Is there a gap in a qubit chain with the moves 001 ↔ 010 and 011 ↔ 110?

Each site of an infinite chain has the states |0⟩, |1⟩, and H = Σhᵢ, where hᵢ acts on 3 consecutive sites as 3P₁ + 3P₂ + P₃, with orthogonal projectors on
P₁: |001⟩ − 2|010⟩
P₂: 2|011⟩ + |110⟩
P₃: the span of |100⟩, |111⟩
Bound Δ, the infimum of the positive spectrum over all finite defects and domain walls between zero-energy states.

All bounds are rounded outwards (lower ones down, upper ones up). The percentage width comes from the printed bounds, as does the percentage after “at least”, which is rounded down.

The moves conserve the count N(1). Up to period 3, the repeating pattern on which no term acts is 0.

Upper bounds. H maps a finite defect in such patterns only to other shapes and positions of it, and any positive level among these is at least Δ (z is the Bloch phase per step, tried at ±1). A search of hundreds of defects for low levels gave this example:
- …000 1 000… only hops, in steps of 1. On it 5H = 20 − 6z − 6z⁻¹. At z = 1 this is 8/5.

On 4 sites, h₁+h₂ splits the strings on which it acts into connected classes:
0001 0010 0100: [[3,−6,0], [−6,15,−6], [0,−6,17]]/5, characteristic polynomial 25x³ − 175x² + 279x − 9, eigenvalues 0.0329, 2.39, 4.58
0011 0101 0110 1100: [[15,−6,6,0], [−6,12,0,0], [6,0,15,6], [0,0,6,8]]/5, characteristic polynomial 125x⁴ − 1250x³ + 4065x² − 4860x + 1728, eigenvalues 0.618, 1.50, 3.14, 4.74
0111 1101: [[17,6], [6,3]]/5, characteristic polynomial 5x² − 20x + 3, eigenvalues (10 − √85)/5, (10 + √85)/5
1000: 1
1001 1010 (and 1 more with this spectrum): [[8,−6], [−6,12]]/5, characteristic polynomial 5x² − 20x + 12, eigenvalues (10 − 2√10)/5, (10 + 2√10)/5
1111: 2

On 5 sites, h₁+h₂+h₃ has these lowest classes:
00001 00010 00100 01000: [[3,−6,0,0], [−6,15,−6,0], [0,−6,20,−6], [0,0,−6,17]]/5, characteristic polynomial 25x⁴ − 275x³ + 943x² − 1017x + 36, eigenvalues 0.0366, 2.11, 3.45, 5.40
00011 00101 00110 01001 01010 01100 11000: [[15,−6,6,0,0,0,0], [−6,15,0,−6,0,0,0], [6,0,18,0,−6,6,0], [0,−6,0,20,−6,0,0], [0,0,−6,−6,24,0,0], [0,0,6,0,0,20,6], [0,0,0,0,0,6,8]]/5, eigenvalues 0.887, 1.29, 1.99, 3.81, …
00111 01011 01101 01110 11001 11010: [[20,−6,6,0,0,0], [−6,24,0,6,0,0], [6,0,15,0,6,0], [0,6,0,20,0,6], [0,0,6,0,11,−6], [0,0,0,6,−6,15]]/5, characteristic polynomial (5x − 11)(5x − 24)(125x⁴ − 1750x³ + 8045x² − 13440x + 5688), eigenvalues 0.629, 11/5, 2.55, 4.45, …
10000: 1
10001 10010 10100: [[8,−6,0], [−6,20,−6], [0,−6,17]]/5, eigenvalues 1, 14/5, 26/5
10011 10101 10110 11100: [[20,−6,6,0], [−6,12,0,0], [6,0,15,6], [0,0,6,13]]/5, characteristic polynomial 125x⁴ − 1500x³ + 6115x² − 9900x + 5364, eigenvalues 1.15, 1.96, 3.58, 5.31
10111 11101: [[17,6], [6,8]]/5, eigenvalues 1, 4

A short certificate, checked exactly, is M = 0.71{h₁,h₂} + 0.29{h₂,h₃} + {h₁,h₃} + ΣᵢΣ_P aᵢ(P) g(P) Pᵢ ≥ 0, where h = Σg(P) P:
projector | g | a₁, a₂, a₃ | g − Σa
P₁ | 3 | 0.2, 1.1, 1.26 | 0.44
P₂ | 3 | 0.95, 0.8, 0.81 | 0.44
P₃ | 1 | 0.01, 0.35, 0.2 | 0.44
The anticommutators have total weight 1 at each distance up to 2, as in H², and farther terms commute and have products ≥ 0. So the translates of M add up to at most H² − 0.44H, and Δ ≥ 0.44.

Lower bounds. Let εₘ be the least nonzero level of m consecutive terms with open ends. Terms more than 2 apart commute, so their products are ≥ 0, and ‖h‖ ≤ 3. Squaring the block and adding its translates, as Knabe did, then gives Δ ≥ (mεₘ − 2² × 3)/(m − 2), which no length below makes positive. More flexibly, a semidefinite program makes Σᵢⱼhᵢhⱼ/(m − |i − j|) − γΣhᵢ/m + Y⊗1 − 1⊗Y ≥ 0 on the block, where Y acts on the excited states of m − 1 terms, within each class of strings that they connect. Over all translates Y cancels and only distant products are missing, so H² ≥ γH and Δ ≥ γ.
m | largest matrix | εₘ ≥ | in the class of | unknowns in Y | γ | seconds
3 | 7 | 0.0366 | 00001 | 27 | 1.36 | 0.05
4 | 13 | 0.0370 | 000001 | 86 | 1.59999 | 0.07
5 | 24 | 0.0370 | 0000001 | – | not run | 0.01
6 | 46 | 0.0371 | 00000001 | – | not run | 0.02
7 | 86 | 0.0371 | 000000001 | – | not run | 0.03
8 | 166 | 0.0371 | 0000000001 | – | not run | 0.08
9 | 314 | 0.0371 | 00000000001 | – | not run | 0.2

What mattered at m = 4. Each version of that inequality is limited by a worst block state (uncertified), whose products at distance 0, 1, … add up to about the best γ, in units of its energy. With Y = 0 it has <1, 3, 43, 54% of its energy on successive terms, whereas Y forces equal shares.
version | % of its energy in the leading parts of h | products by distance | γ
Y = 0 | P₃: 52, P₁: 48 | 1.961, −2.753, 0.355, ≈0 | none
no products beyond distance 2 | P₂: 54, P₃: 46, the rest: <1 | 2.071, −0.554, −0.127 | 1.39
full | P₃: 62, P₁: 38 | 1.750, 0.600, −0.750, ≈0 | 1.59999

So 1.59999 ≤ Δ ≤ 8/5, a width of under 0.001% of the upper bound. The level ε₉ ≤ 0.0372, with ≈0, ≈0, ≈0, ≈0, <1, 1, 4, 36, 59% of its energy on successive terms, lies at least 97% below Δ: the ends put it inside the bulk gap.